A Landau-level droplet of twelve bosons at L = 25 with V₀ and V₂ repulsion: bounds from smaller clusters

Twelve bosons in the plane are restricted to one Landau level, with orbitals of angular momentum 0, 1, 2, … and total angular momentum L = 25, which leaves 1,686 states. A pair of relative angular momentum m (even) has the energy V_m = 1 at m = 0, 0.5 at m = 2 and 0 beyond. Bound the least interaction energy E.

After allowing for any numerical error, bounds are rounded outwards (lower ones down, upper ones up). Gaps come from the printed numbers.

The energy is Σ V_m n_m, where n_m ≥ 0 is the mean number of pairs with that m, so conditions on the n_m bound it from below. The m of the 66 pairs sum to 12/2 times the part of L that isn't in the centre of mass, so Σ m n_m ≤ 12·25/2 = 150, a mean m ≤ 25/11. The optimum, on the convex hull of V_m, is n₀ = 28.5 and n₄ = 37.5, with V₀ = 1 and V₄ = 0, so E ≥ 28.5·1 + 37.5·0 → 28.50.

The guiding-centre structure factor at wave number √x is a mean square. Averaged over directions, that says S(x) = 6 exp(x/2) + Σ n_m L_m(x) ≥ 0, with Laguerre's L_m. That optimum satisfies this at all 19 points tried, so nothing is gained.

Clusters give another bound. Let e_k(M) be the least energy of k particles with angular momentum M. Any k of the twelve have the same energy per pair as the whole, and a mean internal M ≤ 25(k − 1)/11, so the lower convex hull of e_k over all M ≤ 25 bounds that energy. Only M near the mean are listed, but the hull also takes in the others, bounded by diagonalization or by the hull for k − 1.
k = 3, mean M ≤ 50/11: for M = 0 to 9, e₃ ≥ 3, 3, 2.25, 1.875, 1.5, 1.125, 0.75, 0.7499, 0.7499, 0.2078. The one internal state at M = 0 has 3 V₀. The hull rests on M = 0 and 6, so E ≥ (66/3)·[(8/33)·3 + (25/33)·0.75] ≥ 28.50.
k = 4, mean M ≤ 75/11: for M = 2 to 11, e₄ ≥ 5, 4.5, 4, 3.5, 3, 2.5, 2, 1.9999, 1.5463, 1.4878. The hull rests on M = 0 and 8, so E ≥ (66/6)·[(13/88)·6 + (75/88)·2] ≥ 28.50.
k = 5, mean M ≤ 100/11: for M = 5 to 14, e₅ ≥ 6.875, 6.25, 5.625, 5, 4.375, 3.75, 3.6486, 3.5615, 2.8103, 2.7419. The hull rests on M = 0 and 10, so E ≥ (66/10)·[(1/11)·10 + (10/11)·3.75] ≥ 28.50.
k = 6, mean M ≤ 125/11: for M = 7 to 16, e₆ ≥ 9.75, 9, 8.25, 7.5, 6.75, 6, 5.9999, 5.3725, 4.9682, 4.6264. The hull rests on M = 0 and 12, so E ≥ (66/15)·[(7/132)·15 + (125/132)·6] ≥ 28.50.
k = 7, mean M ≤ 150/11: for M = 9 to 18, e₇ ≥ 13.125, 12.25, 11.375, 10.5, 9.625, 8.75, 8.7043, 8.1826, 7.4759, 7.2391. The hull rests on M = 0 and 14, so E ≥ (66/21)·[(2/77)·21 + (75/77)·8.75] ≥ 28.50.
k = 8, mean M ≤ 175/11: for M = 11 to 20, e₈ ≥ 17, 16, 15, 14, 13, 12, 11.9999, 11.2703, 10.5961, 10.1737. The hull rests on M = 0 and 16, so E ≥ (66/28)·[(1/176)·28 + (175/176)·12] ≥ 28.50.

From above, the best single configuration, in the orbitals 0¹ 2¹⁰ 5¹ (exponents are occupations), has n₀, n₂, …, n₁₄ ≈ 25.22, 17.03, 19.53, 4.22, 0, 0, 0, 0 and, from all its unrounded n_m, E ≤ 33.74. Diagonalization gives 21.79, 16.41, 27.79, 0, 0, 0, 0, 0 and E ≤ 30.01, with one unit of L in the centre of mass.
bound | largest matrix | E ≥ | gap/30.01 | time
pairs | 1 | 28.50 | 5.0% | –
pairs and S(x) | 1 | 28.50 | 5.0% | 5 ms
k = 3 | 12 | 28.50 | 5.0% | 20 ms
k = 4 | 27 | 28.50 | 5.0% | 10 ms
k = 5 | 70 | 28.50 | 5.0% | 10 ms
k = 6 | 136 | 28.50 | 5.0% | 20 ms
k = 7 | 248 | 28.50 | 5.0% | 20 ms
k = 8 | 434 | 28.50 | 5.0% | 70 ms

For L = 22 to 27, the best of these methods, rerun at each L, put E in [33.00, 33.01], [31.50, 31.51], [30.00, 30.01], [28.50, 30.01], [27.68, 29.12], [26.98, 27.93]. So it falls strictly on reaching L = 23 and 24, where the lowest state can't be a centre-of-mass excitation.